Free energy of the spin-½ Heisenberg model on the rutile net with two types of bond at T = 4

The infinite rutile net has sites A to F in each cell (x,y,z). With a bare letter meaning cell 0, the bonds of type 1 are the translates of A–D, A–D(0,0,−1), A–E, A–E(0,0,−1), B–F, B–F(0,0,−1), C–F and C–F(0,0,−1); those of type 2 are the translates of A–B(1,0,0), A–C(0,−1,0), D–F(1,−1,0) and E–F. Each site has Pauli matrices σ = (X, Y, Z), and H is the sum of σᵢ·σⱼ over bonds of type 1 and −(1/2) σᵢ·σⱼ over bonds of type 2. Bound f = −T ln tr e^(−H/T) per site.

Bounds are rounded outwards (lower ones down, upper ones up). Gaps and their scale Δ come from the printed numbers, and Δ is rounded up.

Cover the lattice with copies of a tile of N sites. The product of their Gibbs states gives Nf ≤ −T ln tr e^(−H_tile/T) + ⟨cut bonds⟩ (Gibbs–Bogoliubov). For a lower bound, put bonds related by H's symmetries in one class, and divide each coupling in the tile by the share of its class that the tiles keep. H is then the mean of that tiling's symmetric images, and as f is concave in H, Nf is at least the scaled tile's free energy.

The tile 1 = A, 2 = B, 3 = C, 4 = D, 5 = E, 6 = F has these levels.
total spin 0: the characteristic polynomial has the factor 8E³ + 60E² − 218E − 1339, and the levels are −8.366, −4.061, (−3 − 2√3)/2, (−3 + 2√3)/2, 4.927
total spin 1: −7.989, −4.377, −4.170, −2.316, −1.357, −0.213, 2.048, 3.090, 4.784
total spin 2: the characteristic polynomial has the factor 8E³ − 36E² − 26E + 125, and the levels are −5/2, −1.846, 3/2, 1.907, 4.439
total spin 3: 7/2
With them unrounded, the trace is e^(2.09) + 3e^(2.00) + 3e^(1.09) + 3e^(1.04) + e^(1.02) + … ≈ 99.11, and the cut bonds average zero, so f ≤ −3.0641. Scaling 1–4, 1–5, 2–6, 3–6 by 2 and 5–6 by 4 makes the trace e^(4.39) + 3e^(4.07) + 3e^(2.40) + 3e^(2.26) + e^(2.12) + … ≈ 395.41, so f ≥ −3.9867.

These are the bounds from the tiles found to keep the most squared coupling, with times that leave out that search.
N | bonds kept | f ≥ | f ≤ | time
6 | 5 of 12 | −3.9867 | −3.0641 | 0.03 s
12 | 14 of 24 | −3.6265 | −3.1935 | 2 s

Now order the sites by z, then y, then x, then letter. Give each a shield, a few earlier sites, and let h be its bonds to earlier sites. By strong subadditivity, f is at least the mean over sites of ⟨h⟩ − T[S(site and shield) − S(shield)]. Each term alone is at least −T ln λmax(R), where R is e^(−h/T) traced over the site.
A has the earlier neighbours C(0,−1,0), E(0,0,−1), D(0,0,−1), and R has eigenvalues 2.043 (×2), 2.528 (×4), 2.958 (×2). Its shield then grows by F(1,−1,0), F(1,0,−1).
B has the earlier neighbours A(−1,0,0), F(0,0,−1), and R has eigenvalues 2.205 (×3), 2.476. Its shield then grows by A, D(−1,0,0), E(−1,0,0).
C has the earlier neighbour F(0,0,−1), and R = 2.227. Its shield then grows by B, D(0,1,−1), E(0,1,−1), A.
D has the earlier neighbours A, F(1,−1,0), and R has eigenvalues 2.205 (×3), 2.476. Its shield then grows by F(0,−1,0), C, B.
E has the earlier neighbour A, and R = 2.227. Its shield then grows by D, C, B, F(0,−1,0).
F has the earlier neighbours E, C, B, and R has eigenvalues 2.043 (×2), 2.528 (×4), 2.958 (×2). Its shield then grows by D(−1,0,0), E(−1,0,0).
So −(2/3) ln(2.958 × 2.476 × 2.227 × 2.476 × 2.227 × 2.958) gives f ≥ −3.73. The Markov entropy decomposition instead minimizes that mean over density matrices that agree wherever their images under H's symmetries overlap, with shields grown to k sites. Its gap to the best tiling's f ≤ −3.1935 is given relative to Δ = 0.630, the most that the best lower bound lets f lie below −T ln 2.
k | unknown averages | f ≥ | gap/Δ | time
1 | 8 | −3.5352 | 54% | 0.4 s
2 | 8 | −3.4620 | 43% | 0.2 s
3 | 19 | −3.4227 | 36% | 0.3 s
4 | 95 | −3.4069 | 34% | 0.9 s
5 | 387 | −3.4025 | 33% | 5 s

These are some uncertified averages in the density matrices that attain those bounds.
average | k = 1 | k = 2 | k = 5
⟨XX⟩ on A, D | −0.333 | −0.305 | −0.299
⟨XX⟩ on A, B(1,0,0) | 0.193 | 0.185 | 0.106
⟨ZZ⟩ on C(0,−1,0), E(0,0,−1) | −0.409 | −0.341 | −0.040
⟨ZZ⟩ on E(0,0,−1), D(0,0,−1) | 0.333 | 0.123 | 0.117
⟨ZZ⟩ on A(−1,0,0), F(0,0,−1) | −0.443 | −0.453 | −0.072

With translations as the only lattice symmetry, k = 4 gives −3.4166. For comparison, the high-temperature series −T ln 2 − (9/4)T⁻¹ − (5/4)T⁻² + (97/32)T⁻³ is no bound. It is set beside the bounds on f here.
T | k = 4 ≥ | tiles ≤ | series
16 | −11.237 | −11.191 | −11.235
8 | −5.847 | −5.752 | −5.840
4 | −3.407 | −3.193 | −3.366
2 | −2.652 | −2.164 | −2.445
1 | −2.649 | −1.845 | −1.162